Error bounds on the dipole moment μ_y of HSiCl

HSiCl lies in the yz plane, with z pointing from Si to Cl and H on the +y side. It has Si–H = 1.54 Å, Si–Cl = 2.11 Å and ∠HSiCl = 96°. Ĥ is the Coulomb Hamiltonian of 8 electrons (24 more are frozen) in 7 orbitals: 11a′² 3a″² 12a′² 13a′² of Hartree–Fock (RHF) in cc-pVDZ, and the span of their 3 most occupied MP2 natural virtuals. Its rounded integrals define a finite-basis problem, not the continuum one. Energies are in mEh, with totals counted from E(RHF) = −749.011 Eh. The Fock levels are 11a′ −516 (57% on Cl), 3a″ −473 (95% on Cl), 12a′ −469 (82% on Cl), 13a′ −350 (67% on Si), 4a″ 191, 14a′ 313 (73% on Si) and 15a′ 533. Percentages are uncertified weights of orbitals on atoms and, below, of vectors in excitations i → a of the RHF determinant (only the largest are listed).

ψ is the lowest of 260 ¹A′ states (in Cs), and A is the dipole moment μ_y, Σqy over all charges q, about the centre of nuclear charge (in D). Operators are projected on these states. Enclose ⟨A⟩ in ψ from the means E, a and standard deviations σ, Δ of Ĥ, A in trial states φ: the normalized Møller–Plesset wavefunctions through a given order. A sharp floor under the second level may be used. Bounds are rounded outwards. Widths are taken from the printed bounds; other table entries, intermediate steps and diagnostics use unrounded values.

As an exception, ratios quoted in the text come from the printed numbers. Bounds on sin θ and the margin after ± are rounded up, and the worst-case cos θ down.

The one-electron matrix of A has the rounded eigenvalues −4.28, −0.63, 0.17, 0.93, 1.04, 1.37, 2.42, and the frozen electrons add 1.56. Filling the unrounded ones from either end with 4 pairs gives A₋ = −6.1 ≤ A ≤ A₊ = 13.1. Shell by shell, RHF gives 1.563 (frozen electrons) − 2×1.661 (11a′) + 2×0.226 (3a″) + 2×0.164 (12a′) + 2×0.655 (13a′) ≈ 0.33. The determinant's Δ² = 2×2.04² (11a′ → 15a′) + 2×1.34² (13a′ → 14a′) + 2×1.15² (11a′ → 14a′) + 2×0.821² (13a′ → 15a′) + 2×0.448² (12a′ → 14a′) + … ≈ 4.06², and its σ² = 192² is 13% 3a″ 12a′ → 4a″ 15a′, 13% 11a′ 3a″ → 4a″ 14a′ and 13% 11a′ 12a′ → 14a′ 15a′. The second ¹A′ level (58% 3a″ → 4a″), rounded down, is β = 365. A verified Cholesky factorization of Ĥ − β plus a rank-one term proves that only ψ lies below it (this step needs the whole matrix, and is not timed below).

Write ψ = φ cos θ + χ sin θ, with χ ⊥ φ. Any admixture of levels above β adds to the spread of φ's energy, so (Temple, Eckart) tan θ ≤ σ/(β − E), which for order 1 is 55.74/(365 + 26.8): at worst, sin θ = 0.1409 and cos θ = 0.9900. If B ⪰ 0 has mean b in φ, Cauchy–Schwarz gives ⟨B⟩ ≥ ⟨ψ|B|φ⟩²/b ≥ (b cos θ − Δ sin θ)²/b for a positive bracket (Weinhold). Here a = 0.35 and Δ = 3.897. For B = A + 6.1 the bracket is 6.45×0.9900 − 3.897×0.1409 = 5.84, so ⟨A⟩ ≥ −6.1 + 5.84²/6.45 ≈ −0.9. For B = 13.1 − A the bracket is 12.75×0.9900 − 3.897×0.1409 = 12.07, so ⟨A⟩ ≤ 13.1 − 12.07²/12.75 ≈ 1.7. Without Δ, the bound a ± (A₊ − A₋) sin θ = 0.35 ± 2.71 is 2.1 times as wide.

The same steps for each trial state, with the milliseconds taken to find it, give:
φ | dimension | ms | E | σ | a | Δ | sin θ ≤ | lower | upper
RHF | 1 | <0.1 | 0.0 | 192 | 0.33 | 4.06 | 0.467 | −3.9 | 6.2
order 1 | 51 | <0.1 | −26.8 | 55.7 | 0.35 | 3.90 | 0.141 | −0.9 | 1.7
order 2 | 222 | 0.1 | −29.1 | 18.7 | 0.40 | 3.87 | 0.0473 | 0.02 | 0.80
order 3 | 260 | 0.2 | −29.3 | 7.12 | 0.42 | 3.86 | 0.0181 | 0.28 | 0.57
order 4 | 260 | 0.2 | −29.4 | 2.88 | 0.43 | 3.86 | 0.00730 | 0.37 | 0.49
order 6 | 260 | 0.3 | −29.4 | 0.501 | 0.433 | 3.86 | 0.00128 | 0.423 | 0.443
order 8 | 260 | 0.3 | −29.4 | 0.0887 | 0.4335 | 3.86 | 0.000225 | 0.4317 | 0.4352

The RHF value, 0.330804, is first excluded by order 4, and order 8 proves that correlation in this space raises ⟨A⟩ by 0.1008 to 0.1044 D. ⟨A⟩ is positive, as order 2 is the first to prove. The width at order 8 is 3.4% of 0.103, the distance from RHF's 0.331 to the uncertified true 0.434.

Diagonalization (uncertified) gives E₀ = −29.40 and ⟨A⟩ = 0.43351, and locates the slack. For some of the trial states, the table compares the bound on sin θ that an exact E₀ would allow with the true value, and then shows what the error χ is made of and how much it changes ⟨A⟩:
φ | E − E₀ | Eckart's √((E − E₀)/(β − E₀)) | true sin θ | χ | cosine of χ and (A − a)φ | linear term, sin 2θ ⟨χ, Aφ⟩ | ⟨A⟩ − a
order 1 | 2.6 | 0.081 | 0.055 | 53% doubles | 0.19 | 0.083 | 0.084
order 2 | 0.33 | 0.029 | 0.021 | 53% doubles | 0.18 | 0.029 | 0.029
order 3 | 0.051 | 0.012 | 0.0087 | 43% doubles | 0.15 | 0.0098 | 0.0098
order 4 | 0.0086 | 0.0047 | 0.0035 | 45% doubles | 0.12 | 0.0031 | 0.0031
order 6 | 0.00025 | 0.00081 | 0.00059 | 46% doubles | 0.084 | 0.00038 | 0.00039

At order 2, the bound on sin θ is 2.3 times the truth: it allows for an error only 394 above E₀, while the root-mean-square excitation is 890. For order 2, (A − a)φ is 98% singles and χ mainly doubles, and taking the two as parallel overstates the linear term 5.6-fold.

With order 8's sin θ ≤ 0.000225, other observables are bounded too:
observable | range | RHF | a | Δ | lower | upper
number of promoted electrons, the total occupation of the orbitals that RHF leaves empty | [0, 6] | 0 | 0.05134 | 0.318 | 0.05119 | 0.05149
spatial extent, Σr² over the 8 active electrons, about the centre of nuclear charge (in a₀²) | [60.9, 93.3] | 80.2675 | 80.1842 | 4.69 | 80.1820 | 80.1863

Varying ∠HSiCl, with new orbitals, order 8 gives:
∠HSiCl | β − E | σ | sin θ ≤ | range | a | Δ | lower | upper
90° | 389 | 0.0884 | 0.000228 | [−6.6, 13.2] | 0.3431 | 3.98 | 0.3412 | 0.3449
96° | 394 | 0.0887 | 0.000225 | [−6.1, 13.1] | 0.4335 | 3.86 | 0.4317 | 0.4352
120° | 396 | 0.120 | 0.000304 | [−6.4, 12.3] | 0.9651 | 3.39 | 0.9630 | 0.9672
140° | 338 | 0.198 | 0.000584 | [−6.3, 11.2] | 1.5247 | 2.87 | 1.5213 | 1.5281
160° | 241 | 0.381 | 0.00159 | [−5.9, 9.8] | 1.972 | 2.34 | 1.964 | 1.980

So ⟨A⟩ rises at each step from 90° to 160°.